A Schur complement for hard-core bosons on the complete bipartite graph of 3 + 4 sites

The bonds ⟨ij⟩ are 1–4, 1–5, 1–6, 1–7, 2–4, 2–5, 2–6, 2–7, 3–4, 3–5, 3–6, 3–7. N bosons, at most one to a site, have H = Σ [V nᵢnⱼ − t(bᵢ†bⱼ + bⱼ†bᵢ)]. Enclose the lowest eigenvalue E₀ for
  (a) N = 4; t = 1; V = 1
  (b) N = 4; t = 1; V = −1
  (c) N = 4; t = 1; V = 4
  (d) N = 4; t = 1; V = −4

Bounds, including intermediate ones, are rounded outwards (lower ones down, upper ones up). Percentages come from the rounded numbers as printed.

(a) No off-diagonal element is positive, so by Perron–Frobenius some ground state is nonnegative and has every symmetry. Up to the site permutations (4 5 6 7), (1 2), (1 3) and (4 5), the amplitudes (with their weights) are ψ₁ on 1111000 (4), ψ₂ on 1101100 (18), ψ₃ on 1001110 (12), ψ₄ on 0001111 (1). The weight w counts the configurations that share an amplitude. H is symmetric for the squared norm Σ wψ², and ⟨H⟩ = Σ wψ(Hψ)/Σ wψ². On the amplitudes, H acts as
  (Hψ)₁ = 3ψ₁ − 9ψ₂
  (Hψ)₂ = −2ψ₁ + 4ψ₂ − 4ψ₃
  (Hψ)₃ = −6ψ₂ + 3ψ₃ − ψ₄
  (Hψ)₄ = −12ψ₃

Single out ψ₄, which has the lowest diagonal entry. Call its index a, and write Hₐₖ for the coefficient of ψₖ in (Hψ)ₐ. The block Q of the other amplitudes has no positive off-diagonal element. So for any positive vector u, it exceeds the diagonal matrix of the ratios dₖ = (Qu)ₖ/uₖ by a sum of squares. Eliminating those amplitudes then proves H ≥ E, if E is below every dₖ and Σₖ HₐₖHₖₐ/(dₖ − E) ≤ Hₐₐ − E. With u = (4, 3, 4) the ratios are −15/4, −4, −3/2, and E = −4.3 passes:
  12/(−3/2 + 4.3) ≤ 4.2858 ≤ 4.3.

For an upper bound, ψ = (6, 5, 7, 20) has Hψ = (−27, −20, −29, −84) and ⟨H⟩ = (−648 − 1800 − 2436 − 1680)/(144 + 450 + 588 + 400) = −3282/791 ≤ −4.1491. Second-order perturbation theory, Hₐₐ − Σₖ HₐₖHₖₐ/(Hₖₖ − Hₐₐ), gives −4, provably too high.

Hence −4.3 ≤ E₀ ≤ −4.1491, a gap of 3.6% of the trial energy's depth below the best unsymmetrized configuration (at 0). Numerically (uncertified) E₀ ≈ −4.1509, so the lower bound has 99% of the slack.

(b) Now
  (Hψ)₁ = −3ψ₁ − 9ψ₂
  (Hψ)₂ = −2ψ₁ − 4ψ₂ − 4ψ₃
  (Hψ)₃ = −6ψ₂ − 3ψ₃ − ψ₄
  (Hψ)₄ = −12ψ₃

Single out ψ₂. With u = (11, 9, 11) the ratios are −3, −38/9, −108/11, and E = −10.36 passes:
  18/(−3 + 10.36) + 24/(−38/9 + 10.36) ≤ 6.3559 ≤ −4 + 10.36 = 6.36.

With u = (38, 30, 35) the ratios are −3, −25/6, −72/7, and E = −10.35 passes:
  18/(−3 + 10.35) + 24/(−25/6 + 10.35) ≤ 6.3304 ≤ −4 + 10.35 = 6.35.

For an upper bound, ψ = (5, 4, 4, 5) has Hψ = (−51, −42, −41, −48) and ⟨H⟩ = (−1020 − 3024 − 1968 − 240)/(100 + 288 + 192 + 25) = −6252/605 ≤ −10.3338. Second-order perturbation theory gives −4 − 18 − 24 = −46, provably too low.

Hence −10.35 ≤ E₀ ≤ −10.3338, a gap of 0.26% of the trial energy's depth below the best unsymmetrized configuration (at −4). Numerically E₀ ≈ −10.3381, so the lower bound has 73% of the slack.

(c) Now
  (Hψ)₁ = 12ψ₁ − 9ψ₂
  (Hψ)₂ = −2ψ₁ + 16ψ₂ − 4ψ₃
  (Hψ)₃ = −6ψ₂ + 12ψ₃ − ψ₄
  (Hψ)₄ = −12ψ₃

Single out ψ₄. With u = (1, …, 1) the ratios are 3, 10, 6, and E = −1.65 passes:
  12/(6 + 1.65) ≤ 1.5687 ≤ 1.65.

With u = (1, 1, 3) the ratios are 3, 2, 10, and E = −1.09 passes:
  12/(10 + 1.09) ≤ 1.0821 ≤ 1.09.

For an upper bound, ψ = (0, 1, 3, 30) has Hψ = (−9, 4, 0, −36) and ⟨H⟩ = (72 − 1080)/(18 + 108 + 900) = −56/57 ≤ −0.9824. Second-order perturbation theory gives −1, within the bounds.

Hence −1.09 ≤ E₀ ≤ −0.9824, a gap of 11% of the trial energy's depth below the best unsymmetrized configuration (at 0). Numerically E₀ ≈ −1.0426, so the upper bound has 56% of the slack.

(d) Now
  (Hψ)₁ = −12ψ₁ − 9ψ₂
  (Hψ)₂ = −2ψ₁ − 16ψ₂ − 4ψ₃
  (Hψ)₃ = −6ψ₂ − 12ψ₃ − ψ₄
  (Hψ)₄ = −12ψ₃

Single out ψ₂. With u = (1, …, 1) the ratios are −12, −13, −12, and E = −21 passes:
  18/(−12 + 21) + 24/(−13 + 21) ≤ 5.0000 ≤ −16 + 21 = 5.

With u = (4, 3, 2) the ratios are −12, −38/3, −18, and E = −20.93 passes:
  18/(−12 + 20.93) + 24/(−38/3 + 20.93) ≤ 4.9201 ≤ −16 + 20.93 = 4.93.

For an upper bound, ψ = (7, 7, 5, 3) has Hψ = (−147, −146, −105, −60) and ⟨H⟩ = (−4116 − 18396 − 6300 − 180)/(196 + 882 + 300 + 9) ≤ −20.9026. Second-order perturbation theory gives −16 − 9/2 − 6 = −26.5, provably too low.

Hence −20.93 ≤ E₀ ≤ −20.9026, a gap of 0.56% of the trial energy's depth below the best unsymmetrized configuration (at −16). Numerically E₀ ≈ −20.9032, so the lower bound has 98% of the slack.